Relaxation rate of a facilitated spin chain with a softened constraint

In equilibrium the sites of an infinite chain independently hold 0 or 1, with probabilities 1/5 and 4/5. Site i is redrawn at rate 1 if at least one of the sets {i + 2}, {i + 3} and {i − 1, i + 1} holds only 1's, and at rate 1/20 otherwise. Bound the generator's gap Δ.

All bounds are rounded outwards (lower ones down, upper ones up). The percentage width comes from the printed bounds, as does the percentage after “at least”, which is rounded down.

Minus the generator is H = Σhᵢ, where hᵢ = g(1 − average over site i), and the rate g depends on the context, which is written with a dot for that site. Comparison with independent sites gives Δ ≥ 1/20.

On 2 free sites (in parentheses) between fixed ones, the nonzero blocks of H are
0(00,01,10,11)000: [[8,−4,−4,0], [−1,5,0,−4], [−1,0,5,−4], [0,−1,−1,2]]/100, eigenvalues 0, 1/20 (×2), 1/10
0(00,01,10,11)001: [[84,−80,−4,0], [−20,24,0,−4], [−1,0,81,−80], [0,−1,−20,21]]/100, eigenvalues 0, 1/20, 1, 21/20
0(00,01,10,11)010 (and 9 more with this spectrum): [[8,−4,−4,0], [−1,5,0,−4], [−1,0,5,−4], [0,−1,−1,2]]/5, eigenvalues 0, 1 (×2), 2
0(00,01,10,11)100 (and 2 more with this spectrum): [[84,−4,−80,0], [−1,81,0,−80], [−20,0,100,−80], [0,−20,−20,40]]/100, characteristic polynomial x(x − 1)(100x² − 205x + 86), eigenvalues 0, (41 − √305)/40, 1, (41 + √305)/40
1(00,01,10,11)000: [[8,−4,−4,0], [−1,81,0,−80], [−1,0,5,−4], [0,−20,−1,21]]/100, characteristic polynomial x(20x − 1)(2000x² − 2200x + 181), eigenvalues 0, 1/20, 0.0896, 1.01

On 3 free sites, the slowest blocks of H are
0(000,001,010,011,100,101,110,111)000: [[12,−4,−4,0,−4,0,0,0], [−1,85,0,−4,0,−80,0,0], [−1,0,9,−4,0,0,−4,0], [0,−1,−1,82,0,0,0,−80], [−1,0,0,0,9,−4,−4,0], [0,−20,0,0,−1,101,0,−80], [0,0,−1,0,−1,0,6,−4], [0,0,0,−20,0,−20,−1,41]]/100, eigenvalues 0, 1/20, 0.0893, 0.0896, 0.140, …
0(000,001,010,011,100,101,110,111)001: [[88,−80,−4,0,−4,0,0,0], [−20,104,0,−4,0,−80,0,0], [−1,0,85,−80,0,0,−4,0], [0,−1,−20,101,0,0,0,−80], [−1,0,0,0,85,−80,−4,0], [0,−20,0,0,−20,120,0,−80], [0,0,−1,0,−1,0,82,−80], [0,0,0,−20,0,−20,−20,60]]/100, eigenvalues 0, 0.423, (41 − √305)/40, 0.718, 1, …
1(000,001,010,011,100,101,110,111)000: [[12,−4,−4,0,−4,0,0,0], [−1,85,0,−4,0,−80,0,0], [−1,0,85,−4,0,0,−80,0], [0,−1,−1,82,0,0,0,−80], [−1,0,0,0,9,−4,−4,0], [0,−20,0,0,−1,101,0,−80], [0,0,−20,0,−1,0,25,−4], [0,0,0,−20,0,−20,−1,41]]/100, eigenvalues 0, 1/20, 0.0893, 0.129, 0.599, …

Upper bounds. A test function Σₓe^(ikx)uₓ gives Δ ≤ f/S, its Dirichlet form over its variance, per site. Below, [w] is 1 where the string w occurs and 0 elsewhere. For u = [0] at k = 0, f sums probability × rate × |change|² over one direction of each move that contributes: (1→0)000 4/625 × 1/100 × 1; (1→0)001 16/625 × 1/5 × 1; (1→0)01 16/125 × 1/5 × 1; (1→0)11 64/125 × 1/5 × 1; 0(1→0)100 16/3125 × 1/100 × 1; 0(1→0)101 64/3125 × 1/5 × 1; 1(1→0)10 64/625 × 1/5 × 1. S is the Fourier sum of the covariances at all distances, and both come from unrounded values. The best few distinct bounds from each length of string, with k the best multiple of π/2 or π/3 for each u:
u | mean | covariance at distance 0, 1, … | k | S | f | Δ ≤
[0] | 1/5 | 4/25 | 0 | 4/25 | 0.1578 | 0.987
[01] | 4/25 | 84/625, −16/625 | π | 116/625 | 0.207 | 1.12
[11] | 16/25 | 144/625, 64/625 | 0 | 272/625 | 0.459 | 1.06
[101] | 16/125 | 0.112, −256/15625, 64/15625 | π | 0.153 | 0.161 | 1.06
[111] | 64/125 | 0.250, 0.147, 0.0655 | 0 | 2112/3125 | 0.765 | 1.14
[1111] | 256/625 | 0.242, 0.160, 0.0944, 0.0419 | 0 | 0.834 | 1.01 | 1.22
[11111] | 1024/3125 | 0.220, 0.155, 0.102, 0.0604, … | 0 | 0.909 | 1.19 | 1.31
[111111] | 0.262 | 0.193, 0.141, 0.0991, 0.0655, … | 0 | 0.9162 | 1.283 | 1.41
Optimizing u on 2, 3, 7, 9 sites (2, 4, 64, 256 parameters, 0.7 s) gives Δ ≤ 0.986, 0.985, 0.971, 0.971 at k = 0.

Lower bounds. Let εₘ be the least nonzero level of m consecutive terms with the worst fixed boundary. Terms more than 3 apart commute, so their products are ≥ 0, and ‖h‖ ≤ 1. Squaring the block and adding its translates, as Knabe did, then gives Δ ≥ (mεₘ − 3²)/(m − 3), which no length below makes positive. More flexibly, a semidefinite program makes Σᵢⱼhᵢhⱼ/(m − |i − j|) − γΣhᵢ/m + Y⊗1 − 1⊗Y ≥ 0 on the block, where Y acts on the excited states of m − 1 terms, within each class of strings that they connect. Over all translates Y cancels and only distant products are missing, so H² ≥ γH and Δ ≥ γ.
m | largest matrix | εₘ ≥ | that boundary | unknowns in Y | γ | seconds
4 | 16 | 1/20 | 0…000 | 448 | 0.276 | 0.3
5 | 32 | 1/20 | 0…000 | 1920 | 0.356 | 4
6 | 64 | 1/20 | 0…000 | 7936 | 0.435 | 113
7 | 128 | 0.049999 | 0…000 | – | not run | 0.2
8 | 256 | 0.049999 | 0…000 | – | not run | 0.8

What mattered at m = 5. Each version of that inequality is limited by a worst block state (uncertified), whose products at distance 0, 1, … add up to about the best γ, in units of its energy. With Y = 0 it has ≈0, ≈0, ≈0, ≈0, 100% of its energy on successive terms (averaged over degenerate states), whereas Y forces equal shares.
version | % of its energy in the leading contexts | products by distance | γ
Y = 0 | 1·000: 80, 0·000: 20 | 0.0500, ≈0, ≈0, ≈0, ≈0 | 0.0499
no products beyond distance 3 | 0·000: 99, the rest: 1 | 0.059, 0.083, 0.067, 0.069 | 0.277
full | 0·000: 98, the rest: 2 | 0.060, 0.083, 0.066, 0.068, 0.079 | 0.356

So 0.435 ≤ Δ ≤ 0.971, a width of 55% of the upper bound. The level ε₈ ≤ 0.050001, with ≈0, ≈0, ≈0, ≈0, ≈0, ≈0, ≈0, 100% of its energy on successive terms (averaged over its degenerate states), lies at least 88% below Δ: the ends put it inside the bulk gap.